Free energy of the spin-½ Heisenberg antiferromagnet in a field on the honeycomb lattice at T = 5

The infinite honeycomb lattice has sites A and B in each cell (x,y). The bonds are A–B, A–B(−1,0), A–B(0,−1) and their translates, where a bare letter means cell 0. Each site has Pauli matrices σ = (X, Y, Z), and H is the sum of σᵢ·σⱼ over bonds and −Zᵢ over sites. Bound f = −T ln tr e^(−H/T) per site.

Bounds are rounded outwards (lower ones down, upper ones up). Gaps and their scale Δ come from the printed numbers, and Δ is rounded up.

Cover the lattice with copies of a tile of N sites. The product of their Gibbs states gives Nf ≤ −T ln tr e^(−H_tile/T) + ⟨cut bonds⟩ (Gibbs–Bogoliubov). For a lower bound, put bonds related by H's symmetries in one class, and divide each coupling in the tile by the share of its class that the tiles keep. H is then the mean of that tiling's symmetric images, and as f is concave in H, Nf is at least the scaled tile's free energy.

The tile 1 = A, 2 = B has these levels, with Sᶻ = ΣZᵢ/2.
total spin 0: −3
total spin 1: 1
These are without the field, which adds −2 Sᶻ.
The trace is e^(3/5) + e^(1/5) + e^(−1/5) + e^(−3/5) ≈ 4.4111, and the cut bonds add 0.0465, so f ≤ −3.6870. Scaling 1–2 by 3 makes the trace e^(9/5) + e^(−1/5) + e^(−3/5) + e^(−1) ≈ 7.7851, so f ≥ −5.1306.

The tile 1 = B(0,−1), 2 = A, 3 = B, 4 = A(0,1), repeated by (1,0) and (0,2), has these levels.
total spin 0: −3 − 2√3, −3 + 2√3
total spin 1: −1 − 2√2, −1, −1 + 2√2
total spin 2: 3
These are without the field, which adds −2 Sᶻ.
The trace is e^(1.29) + e^(1.17) + e^(0.77) + e^(3/5) + e^(0.37) + … ≈ 20.614, and the cut bonds add 0.0651, so f ≤ −3.7661. Scaling 1–2, 2–3, 3–4 by 2 makes the trace e^(2.59) + e^(1.93) + e^(1.53) + e^(1.13) + e^(4/5) + … ≈ 36.723, so f ≥ −4.5043.

The tile 1 = B, 2 = A(1,0), 3 = B(1,0), 4 = A(0,1), 5 = B(0,1), 6 = A(1,1), repeated by (3,0) and (1,1), has these levels.
total spin 0: −4 − 2√13, −6, −2 (×2), −4 + 2√13
total spin 1: −4 − 2√5, −1 − √17 (×2), −4 (×2), −4 + 2√5, 2, −1 + √17 (×2)
total spin 2: −2, 0 (×2), 4 (×2)
total spin 3: 6
These are without the field, which adds −2 Sᶻ.
The trace is e^(2.24) + e^(2.09) + e^(1.69) + 2e^(1.42) + e^(1.29) + … ≈ 102.01, and the cut bonds add 0.0466, so f ≤ −3.8464. Scaling 1–2, 2–3, 1–4, 4–5, 3–6, 5–6 by 3/2 makes the trace e^(3.36) + e^(2.94) + e^(2.54) + e^(2.14) + 2e^(1.94) + … ≈ 163.88, so f ≥ −4.2493.

These are the bounds from the most compact tiles found, with times that leave out that search.
N | bonds kept | f ≥ | f ≤ | time
2 | 1 of 3 | −5.1306 | −3.6870 | 0.03 s
4 | 3 of 6 | −4.5043 | −3.7661 | 0.03 s
6 | 6 of 9 | −4.2493 | −3.8464 | 0.05 s
10 | 11 of 15 | −4.1765 | −3.8758 | 0.4 s

Now order the sites by y, then x, then letter. Give each a shield, a few earlier sites, and let h be its bonds to earlier sites plus its field. By strong subadditivity, f is at least the mean over sites of ⟨h⟩ − T[S(site and shield) − S(shield)]. Each term alone is at least −T ln λmax(R), where R is e^(−h/T) traced over the site.
A has the earlier neighbours B(−1,0), B(0,−1), and R has eigenvalues 2.040, 2.241, 2.420, 2.6039. Its shield then grows by B(1,−1), B(2,−1), B(3,−1).
B has the earlier neighbour A, and R has eigenvalues 2.093, 2.2684. Its shield then grows by B(1,−1), B(−1,0), B(2,−1), B(3,−1).
So −(5/2) ln(2.6039 × 2.2684) gives f ≥ −4.45. The Markov entropy decomposition instead minimizes that mean over density matrices that agree wherever their images under H's symmetries overlap, with shields grown to k sites. Its gap to the best tiling's f ≤ −3.8758 is given relative to Δ = 0.547, the most that the best lower bound lets f lie below −T ln 2.
k | unknown averages | f ≥ | gap/Δ | time
1 | 8 | −4.1105 | 43% | 0.09 s
2 | 14 | −4.0243 | 27% | 0.06 s
3 | 35 | −4.0126 | 25% | 0.1 s
4 | 211 | −4.0123 | 25% | 0.6 s
5 | 883 | −4.0123 | 25% | 5 s

These are some uncertified averages in the density matrices that attain those bounds, with a dash where none of them holds the sites.
average | k = 1 | k = 2 | k = 5
⟨XX⟩ on A, B | −0.268 | −0.232 | −0.222
⟨ZZ⟩ on A, B | −0.253 | −0.217 | −0.208
⟨Z⟩ on A | 0.100 | 0.104 | 0.105
⟨ZZ⟩ on B(−1,0), B(0,−1) | 0.333 | 0.086 | 0.050
⟨ZZ⟩ on A, B(1,−1) | – | −0.225 | −0.004

For comparison, the high-temperature series −T ln 2 − (11/4)T⁻¹ + (47/24)T⁻³ is no bound. It is set beside the bounds on f here.
T | k = 4 ≥ | tiles ≤ | series
20 | −14.001 | −13.969 | −14.000
10 | −7.207 | −7.142 | −7.205
5 | −4.013 | −3.875 | −4.000
5/2 | −2.781 | −2.483 | −2.708
5/4 | −2.592 | −2.043 | −2.064